11 to 80 fermions held together by springs and a Gaussian core

N identical fermions move in the three-dimensional continuum at zero total momentum, with H = Σpᵢ²/2m + Σv(rᵢⱼ) over all pairs and v(r) = r² + 8 exp(−(r/0.5)²). Units are ħ = m = 1. They have four spin states. Bound the bottom E of the spectrum when these hold 3 + 3 + 3 + 2, 4 + 4 + 3 + 3, 7 + 7 + 7 + 6 or 20 + 20 + 20 + 20 particles.

Bounds are rounded outwards (lower ones down, upper ones up). Gaps come from the printed numbers.

Pairs. At zero total momentum H is the sum over pairs of ap² + v with a = 2/N (Hall–Post), so an even pair is above that operator's lowest even level, and an odd pair above its lowest odd one. Even pairs outnumber odd ones by at most Σ(column − row) over the Young diagram whose columns are the spin populations.
Stars. H is also half the sum, over each choice of a central particle, of the others moving independently around it in ap² + v with a = 1/(N − 1) (Lévy-Leblond). They must fill its levels by Pauli's rule. Let Fₙ be the sum of the lowest n states; labels such as 1p count the levels within a partial wave. A spin state with n particles then contributes [(N − n)Fₙ + nFₙ₋₁]/2.
Upper bounds come from determinants of oscillator orbitals, the lowest being exp(−r²/2s), filled in the order x, y, z, xx, xy, xz, yy, …. With Q quanta, their internal kinetic energy is (Q + (3/2)(N − 1))/2s, and their potential energy is a sum of Talmi integrals Iₖ, the means of v in the densities r²ᵏ exp(−r²/2s). As v is convex in r², any tangent α + λr² lies below it, and that solvable problem bounds E from the same side (envelope theory).

N = 3 + 3 + 3 + 2. At a = 2/11 the even and odd levels are at least 2.154 and 2.542. The diagram gives 5, so at least 25 of the 55 pairs are odd, and E ≥ 30 × 2.154 + 25 × 2.542 ≥ 128.1. At a = 1/10 the lowest states are at or above 1.897 (1s) and 2.117 (1p ×3), so E ≥ 12 F₃ + 9 F₂ + F₁ = 12 × 6.131 + 9 × 4.014 + 1 × 1.897 ≥ 111.5. The determinant has Q = 7 and ⟨H⟩ = 11/s + (51/2)I₀ + (41/2)I₁ + 9I₂. At s = 0.328, I₀, I₁, … ≈ 2.1436, 1.9600, 2.3843, so ⟨H⟩ ≈ 33.54 + 116.30 and E ≤ 149.9. The tangent at r = 1.07 has α ≈ 0.4579 and λ ≈ 0.6717, so E ≥ 55α + 22√(22λ) ≥ 109.7.

N = 4 + 4 + 3 + 3. At a = 1/7 the even and odd levels are at least 2.041 and 2.351. The diagram gives 1, so at least 45 of the 91 pairs are odd, and E ≥ 46 × 2.041 + 45 × 2.351 ≥ 199.6. At a = 1/13 the lowest states are at or above 1.806 (1s) and 1.976 (1p ×3), so E ≥ 10 F₄ + 15 F₃ + 3 F₂ = 10 × 7.734 + 15 × 5.758 + 3 × 3.782 ≥ 175.0. The determinant has Q = 10 and ⟨H⟩ = 14.75/s + (147/4)I₀ + (77/2)I₁ + (63/4)I₂. At s = 0.306, I₀, I₁, … ≈ 2.1675, 1.8924, 2.2471, so ⟨H⟩ ≈ 48.203 + 187.905 and E ≤ 236.2. The tangent at r = 1.05 has α ≈ 0.5261 and λ ≈ 0.6110, so E ≥ 91α + 29.5√(28λ) ≥ 169.8.

N = 7 + 7 + 7 + 6. At a = 2/27 the even and odd levels are at least 1.793 and 1.957. The diagram gives −39, so at least 195 of the 351 pairs are odd, and E ≥ 156 × 1.793 + 195 × 1.957 ≥ 661.3. At a = 1/26 the lowest states are at or above 1.611 (1s), 1.697 (1p ×3) and 1.860 (1d ×5), so E ≥ 30 F₇ + 21 F₆ + 3 F₅ = 30 × 12.282 + 21 × 10.422 + 3 × 8.562 ≥ 613.0. The determinant has Q = 34 and ⟨H⟩ = 36.5/s + (1593/16)I₀ + (1139/8)I₁ + 37I₂ + (365/8)I₃ + (423/16)I₄. At s = 0.238, I₀, I₁, … ≈ 2.3306, 1.7467, 1.8577, 2.2080, 2.6407, so ⟨H⟩ ≈ 153.4 + 720.0 and E ≤ 873.4. The tangent at r = 1.03 has α ≈ 0.6022 and λ ≈ 0.5406, so E ≥ 351α + 73√(54λ) ≥ 605.7.

N = 20 + 20 + 20 + 20. At a = 1/40 the even and odd levels are at least 1.518 and 1.574. The diagram gives −640, so at least 1900 of the 3160 pairs are odd, and E ≥ 1260 × 1.518 + 1900 × 1.574 ≥ 4903. At a = 1/79 the lowest states are at or above 1.405 (1s), 1.433 (1p ×3), 1.489 (1d ×5), 1.572 (1f ×7) and 1.678 (1g ×9), so E ≥ 120 F₂₀ + 40 F₁₉ = 120 × 30.865 + 40 × 29.187 ≥ 4871. The determinant has Q = 180 and ⟨H⟩ = 149.25/s + ⟨V⟩. At s = 0.165, ⟨H⟩ ≈ 905 + 6366 and E ≤ 7271. The tangent at r = 0.99 has α ≈ 0.7807 and λ ≈ 0.3653, so E ≥ 3160α + 298.5√(160λ) ≥ 4749.

Summary. The first bound puts every pair in the even level. The gap is between the best lower bound and the upper one, relative to the trial state's kinetic energy.
N | no Pauli rule | parity | stars | envelope | upper bound | gap
3 + 3 + 3 + 2 | 118.4 | 128.1 | 111.5 | 109.7 | 149.9 | 65% (parity)
4 + 4 + 3 + 3 | 185.7 | 199.6 | 175.0 | 169.8 | 236.2 | 76% (parity)
7 + 7 + 7 + 6 | 629.3 | 661.3 | 613.0 | 605.7 | 873.4 | 138% (parity)
20 + 20 + 20 + 20 | 4796 | 4903 | 4871 | 4749 | 7271 | 262% (parity)